A rational local energy for a cosh-type well in two-dimensional hyperbolic space

(a) A particle in two-dimensional hyperbolic space of curvature −1 has H = −∇² + V with V = cosh⁴r (ħ²/2m = 1), where r is the distance from a fixed point. E₀ is its lowest energy. Bound E₀ by Barta's inequality, with a polynomial factor in the positive function, and by a trial state.
(b) As in (a), with V = 2 cosh⁴r.
(c) As in (a), with V = 9 cosh⁴r.

Bounds are rounded outwards (lower ones down, upper ones up). Gaps and percentages come from the rounded numbers as printed.

(a) The ground state has no node, so work among radial states. Here ∇²ψ = ψ″ + ψ′ coth r, with weight sinh r. Put y = sech²r ∈ (0, 1], so that y′ = −2y tanh r, tanh²r = 1 − y and V = 1/y².

If ψ > 0 and U = Hψ/ψ, the energy of any gψ is ∫ψ²(g′² + Ug²) with the same weight, so E₀ ≥ inf U.

Take ψ = φ = sech²r. Then
  ψ′/φ = −2 tanh r
  ∇²ψ/φ = 2 − 6y
  U = 1/y² − 2 + 6y
  y²(U − 21/5) = 1 − 31y²/5 + 6y³ = (y − 2/3)²(1 + 6y) + (4/5)(y − 5/6)² ≥ 0
so E₀ ≥ 21/5 = 4.2.

Take ψ = (1 − y/3)φ with φ = sech³r. Then
  ψ′/φ = (5y/3 − 3) tanh r
  ∇²ψ/φ = 6 − 56y/3 + 10y²
  U = (1/y² − 1/(3y) − 6 + 56y/3 − 10y²)/(1 − y/3)
  y²(3 − y)(U − 19/4) = 3 − y − 129y²/4 + 243y³/4 − 30y⁴ = (y − 3/5)²[(1 − y)(21/4 + 30y) + 3] + (3/100 − y/100) ≥ 0
so E₀ ≥ 19/4 = 4.75.

Take ψ = (1 − y + y²/3)φ with φ = (sech r)^(21/5). It is positive, as 1 − y + y²/3 = (1/3)(y − 3/2)² + 1/4. Then
  ψ′/φ = (−21/5 + 31y/5 − 41y²/15) tanh r
  ∇²ψ/φ = 336/25 − 1352y/25 + 1608y²/25 − 1886y³/75
  U = (1/y² − 1/y − 983/75 + 1352y/25 − 1608y²/25 + 1886y³/75)/(1 − y + y²/3)
  y²(3 − 3y + y²)(U − 51/10) = 3 − 3y − 2731y²/50 + 8877y³/50 − 9903y⁴/50 + 1886y⁵/25 = (y − 1/2)²[(y − 9/10)²(2293/250 + 1886y/25) + (1 − y)(5671/1250 − 4y) + 4943/162500] + (32/325)(y − 3/32)² ≥ 0
so E₀ ≥ 51/10 = 5.1.

Upper bound. The mean energy of any trial state is at least E₀. The state ψ = (sech r)^a has ⟨yⁿ⁺¹⟩/⟨yⁿ⟩ = (2a + 2n − 1)/(2a + 2n + 1), and kinetic energy 2a²/(2a + 1). So ⟨H⟩ = 2a²/(2a + 1) + (2a − 1)/(2a − 5), which has a minimum near a = 3.92, and a = 4 gives E₀ ≤ 32/9 + 7/3 = 53/9 < 5.89.

A more flexible state does better. Take ψ = (1 − 2y/3)φ with φ = sech⁵r, so that ψ′/φ = (14y/3 − 5) tanh r. Averaging over the normalized φ², ⟨yⁿ⁺¹⟩/⟨yⁿ⟩ = (2n + 9)/(2n + 11), so ⟨1/y²⟩ = 9/5, ⟨1/y⟩ = 9/7, ⟨y⟩ = 9/11, ⟨y²⟩ = 9/13 and ⟨y³⟩ = 3/5. Then
  norm = ⟨1 − 4y/3 + 4y²/9⟩ = 1 − 12/11 + 4/13 = 31/143
  kinetic = ⟨25 − 215y/3 + 616y²/9 − 196y³/9⟩ = 25 − 645/11 + 616/13 − 196/15 = 1462/2145
  potential = ⟨1/y² − 4/(3y) + 4/9⟩ = 9/5 − 12/7 + 4/9 = 167/315
and E₀ ≤ (1462/2145 + 167/315)/(31/143) = 54583/9765 < 5.59.

So 5.10 ≤ E₀ ≤ 5.59, a gap of 11% of the zero-point energy (4.49). Numerically (uncertified) E₀ ≈ 5.493. On the same scale the lower bounds 4.20, 4.75 and 5.10 miss it by 29%, 17% and 8.8%, and the upper bounds 5.89 and 5.59 by 8.8% and 2.2%.

(b) Put y = sech²r ∈ (0, 1], so that y′ = −2y tanh r, tanh²r = 1 − y and V = 2/y².

Take ψ = φ = sech³r. Then
  ψ′/φ = −3 tanh r
  ∇²ψ/φ = 6 − 12y
  U = 2/y² − 6 + 12y
  y²(U − 32/5) = 2 − 62y²/5 + 12y³ = (y − 2/3)²(2 + 12y) + (8/5)(y − 5/6)² ≥ 0
so E₀ ≥ 32/5 = 6.4.

Take ψ = (1 − y/2)φ with φ = (sech r)^(9/2). Then
  ψ′/φ = (13y/4 − 9/2) tanh r
  ∇²ψ/φ = 63/4 − 341y/8 + 195y²/8
  U = (2/y² − 1/y − 63/4 + 341y/8 − 195y²/8)/(1 − y/2)
  y²(2 − y)(U − 7) = 4 − 2y − 91y²/2 + 369y³/4 − 195y⁴/4 = (1 − y)[(y − 7/12)²(8659/1216 + 195y/4) + (7605/1216)(y − 235/468)²] ≥ 0
so E₀ ≥ 7.

Upper bound, from the last function. Averaging over the normalized φ², ⟨yⁿ⁺¹⟩/⟨yⁿ⟩ = (n + 4)/(n + 5), so ⟨1/y²⟩ = 2, ⟨1/y⟩ = 4/3, ⟨y⟩ = 4/5, ⟨y²⟩ = 2/3 and ⟨y³⟩ = 4/7. Then
  norm = ⟨1 − y + y²/4⟩ = 1 − 4/5 + 1/6 = 11/30
  kinetic = ⟨81/4 − 99y/2 + 637y²/16 − 169y³/16⟩ = 81/4 − 198/5 + 637/24 − 169/28 = 971/840
  potential = ⟨2/y² − 2/y + 1/2⟩ = 4 − 8/3 + 1/2 = 11/6
and E₀ ≤ (971/840 + 11/6)/(11/30) = 2511/308 < 8.16.

So 7.00 ≤ E₀ ≤ 8.16, a gap of 20% of the zero-point energy (5.73). Numerically (uncertified) E₀ ≈ 7.730. On the same scale the lower bounds 6.40 and 7.00 miss it by 23% and 13%, and the upper by 7.5%.

(c) Put y = sech²r ∈ (0, 1], so that y′ = −2y tanh r, tanh²r = 1 − y and V = 9/y².

Take ψ = φ = sech⁵r. Then
  ψ′/φ = −5 tanh r
  ∇²ψ/φ = 20 − 30y
  U = 9/y² − 20 + 30y
  y²(U − 89/5) = 9 − 189y²/5 + 30y³ = (y − 5/6)²(61/5 + 30y) + (19/36 − y/2) ≥ 0
so E₀ ≥ 89/5 = 17.8.

Take ψ = (1 − y/2)φ with φ = sech⁷r. Then
  ψ′/φ = (9y/2 − 7) tanh r
  ∇²ψ/φ = 42 − 92y + 45y²
  U = (9/y² − 9/(2y) − 42 + 92y − 45y²)/(1 − y/2)
  y²(2 − y)(U − 56/3) = 18 − 9y − 364y²/3 + 608y³/3 − 90y⁴ = (y − 3/4)²[(1 − y)(67/3 + 90y) + 7/24] + (49/6)(y − 45/56)² ≥ 0
so E₀ ≥ 56/3 > 18.66.

Upper bound, from the last function. Averaging over the normalized φ², ⟨yⁿ⁺¹⟩/⟨yⁿ⟩ = (2n + 13)/(2n + 15), so ⟨1/y²⟩ = 13/9, ⟨1/y⟩ = 13/11, ⟨y⟩ = 13/15, ⟨y²⟩ = 13/17 and ⟨y³⟩ = 13/19. Then
  norm = ⟨1 − y + y²/4⟩ = 1 − 13/15 + 13/68 = 331/1020
  kinetic = ⟨49 − 112y + 333y²/4 − 81y³/4⟩ = 49 − 1456/15 + 4329/68 − 1053/76 = 16859/9690
  potential = ⟨9/y² − 9/y + 9/4⟩ = 13 − 117/11 + 9/4 = 203/44
and E₀ ≤ (16859/9690 + 203/44)/(331/1020) < 19.58.

So 18.66 ≤ E₀ ≤ 19.58, a gap of 8.9% of the zero-point energy (10.3). Numerically (uncertified) E₀ ≈ 19.328. On the same scale the lower bounds 17.80 and 18.66 miss it by 15% and 6.5%, and the upper by 2.4%.